A massless particle in a potential that changes its power: local-energy bounds for a nonlocal operator

In the continuum in three dimensions (ħ = c = 1), H = |p| + V(r), where |p| = √(−∇²) and V = 4r⁴/(1 + r²). Bound the lowest level E for ℓ = 0, ℓ = 1 and ℓ = 3. Gaps are relative to the kinetic energy.

Bounds are rounded outwards (lower ones down, upper ones up). Gaps come from the printed numbers.

Dividing out r^ℓ turns each sector into the radial problem in D = 3 + 2ℓ dimensions. The kernel of |p| is negative off the diagonal, so Barta's inequality survives: E ≥ inf L, with L = V + (|p|ψ)/ψ, for any positive ψ. Take ψ = z^h Q(z), with z = a²/(a² + r²), h = (D + 1)/2 and a polynomial Q. Since z^h is the Poisson kernel, |p| acts on it by a derivative in a, and further derivatives give |p|z^(h+j) = z^h Tⱼ(z)/a, with T₀ = 2hz − 1 and Tⱼ₊₁ = Tⱼ + [Tⱼ/2 − (1 − z)(hTⱼ + zTⱼ′)]/(h + j). For each number of terms, a is chosen anew and linear programs choose Q, which is rounded to integers, and interval arithmetic proves each infimum. The tables show L at a few radii, the Ritz upper bound from the same functions, and the gap between the two bounds.

For ℓ = 0, D = 3, and the recursion starts with T₀ = −1 + 4z, T₁ = −1/4 − 2z + 6z², T₂ = −1/8 − z/2 − 3z² + 8z³ and T₃ = −5/64 − z/4 − 3z²/4 − 4z³ + 10z⁴.
- a = 1 and Q = 1 give L = V + (−1 + 4z) ≥ 2.31, tightest at r ≈ 0.64. This ψ has ⟨|p|⟩ = 3/2 and ⟨V⟩ = 5/2 = 2.5.
- a = 1.2 and Q = 1 + 3185z give L = V + (−5315 − 42440z + 127400z²)/(8Q) ≥ 2.42, tightest at r ≈ 0.68.
- a = 2 and Q = 23 − 76z + 65z² give L = V + (−97 + 1692z − 5208z² + 4160z³)/(16Q) ≥ 2.6, tightest at r ≈ 0.59.
- a = 1.5 and Q = 8 − 39z + 61z² − 26z³ give L = V + (−123 + 2752z − 12720z² + 18944z³ − 8320z⁴)/(48Q) ≥ 2.685, tightest at r ≈ 0.62.
- a = 1 and Q = 133 − 1463z + 5872z² − 8869z³ + 5969z⁴ − 1525z⁵ give L ≥ 2.7505, tightest at r ≈ 0.46 and 0.84.
terms | L(0.12) | L(0.4) | L(0.8) | L(1.5) | L(4) | lower | upper | gap | lower bound's time
1 | 2.94 | 2.54 | 2.44 | 6.46 | 59.47 | 2.31 | 4.000 | 81% | 6 ms
2 | 3.07 | 2.69 | 2.49 | 5.98 | 56.47 | 2.42 | 2.853 | 21% | 80 ms
3 | 2.83 | 2.66 | 2.69 | 2.62 | 60.63 | 2.6 | 3.107 | 24% | 0.1 s
4 | 2.770 | 2.715 | 2.712 | 2.939 | 60.52 | 2.685 | 2.7776 | 4.4% | 0.2 s
6 | 2.7628 | 2.7517 | 2.7510 | 2.7738 | 59.98 | 2.7505 | 2.7616 | 0.53% | 0.3 s
With up to eight terms Ritz reaches 2.7608, which leaves a gap of 0.49% of the kinetic energy, itself about 2.09.

For ℓ = 1, D = 5, and the recursion starts with T₀ = −1 + 6z, T₁ = −1/6 − 2z + 8z², T₂ = −1/16 − 3z/8 − 3z² + 10z³ and T₃ = −1/32 − 3z/20 − 3z²/5 − 4z³ + 12z⁴.
- a = 1 and Q = 1 give L = V + (−1 + 6z) ≥ 3.64, tightest at r ≈ 0.76. This ψ has ⟨|p|⟩ = 5/2 and ⟨V⟩ = 7/3 ≈ 2.3333.
- a = 1.2 and Q = 1 + 3514z give L = V + (−4400 − 52665z + 210840z²)/(9Q) ≥ 3.74, tightest at r ≈ 0.77.
- a = 1.5 and Q = 2 − 11z + 16z² give L = V + (−7 + 168z − 816z² + 960z³)/(9Q) ≥ 3.9, tightest at r ≈ 0.84.
- a = 1.5 and Q = 15 − 74z + 116z² − 50z³ give L = V + (−401 + 9696z − 43680z² + 65280z³ − 28800z⁴)/(72Q) ≥ 4.019, tightest at r ≈ 0.68 and 1.4.
- a = 1 and Q = 193 − 2224z + 9246z² − 15115z³ + 11048z⁴ − 3050z⁵ give L ≥ 4.078, tightest at r ≈ 0.53 and 0.96.
terms | L(0.15) | L(0.4) | L(0.8) | L(2) | L(4) | lower | upper | gap | lower bound's time
1 | 4.87 | 4.26 | 3.66 | 13.00 | 59.59 | 3.64 | 4.834 | 39% | 8 ms
2 | 4.76 | 4.27 | 3.75 | 12.37 | 57.45 | 3.74 | 4.171 | 14% | 0.1 s
3 | 4.76 | 4.39 | 3.91 | 5.48 | 60.62 | 3.9 | 4.119 | 7.1% | 0.2 s
4 | 4.145 | 4.080 | 4.033 | 12.677 | 60.69 | 4.019 | 4.1108 | 3.0% | 0.2 s
6 | 4.135 | 4.101 | 4.087 | 7.616 | 60.41 | 4.078 | 4.0941 | 0.52% | 0.4 s
With up to eight terms Ritz reaches 4.0927, which leaves a gap of 0.48% of the kinetic energy, itself about 3.09.

For ℓ = 3, D = 9, and the recursion starts with T₀ = −1 + 10z, T₁ = −1/10 − 2z + 12z², T₂ = −1/40 − z/4 − 3z² + 14z³ and T₃ = −1/112 − z/14 − 3z²/7 − 4z³ + 16z⁴.
- a = 1 and Q = 1 give L = V + (−1 + 10z) ≥ 5.96, tightest at r ≈ 0.93. This ψ has ⟨|p|⟩ = 9/2 and ⟨V⟩ = 2.2.
- a = 1.2 and Q = 1 + 3986z give L = V + (−333 − 6635z + 39860z²)/Q ≥ 6.05, tightest at r ≈ 0.92.
- a = 1.5 and Q = 4 − 21z + 29z² give L = V + (−21 + 598z − 2712z² + 3248z³)/(12Q) ≥ 6.23, tightest at r ≈ 0.96.
- a = 1.5 and Q = 38 − 191z + 306z² − 140z³ give L = V + (−253 + 6955z − 31500z² + 48440z³ − 22400z⁴)/(15Q) ≥ 6.34, tightest at r ≈ 0.82 and 1.4.
- a = 1.2 and Q = 241 − 1984z + 5778z² − 6699z³ + 3061z⁴ − 335z⁵ give L ≥ 6.385, tightest at r ≈ 0.59 and 0.97.
terms | L(0.2) | L(0.5) | L(1) | L(2) | L(5) | lower | upper | gap | lower bound's time
1 | 8.62 | 7.20 | 6.00 | 13.80 | 95.54 | 5.96 | 6.700 | 15% | 7 ms
2 | 7.98 | 6.96 | 6.09 | 13.47 | 93.51 | 6.05 | 6.461 | 8.6% | 90 ms
3 | 7.55 | 6.88 | 6.24 | 10.42 | 96.55 | 6.23 | 6.426 | 4.1% | 0.1 s
4 | 6.399 | 6.405 | 6.370 | 14.270 | 96.52 | 6.34 | 6.4211 | 1.7% | 0.3 s
6 | 7.195 | 6.407 | 6.386 | 12.697 | 96.45 | 6.385 | 6.4021 | 0.36% | 0.5 s
With up to eight terms Ritz reaches 6.4018, which leaves a gap of 0.35% of the kinetic energy, itself about 4.79.

The step from ℓ = 0 to ℓ = 1 is between 1.317 and 1.343.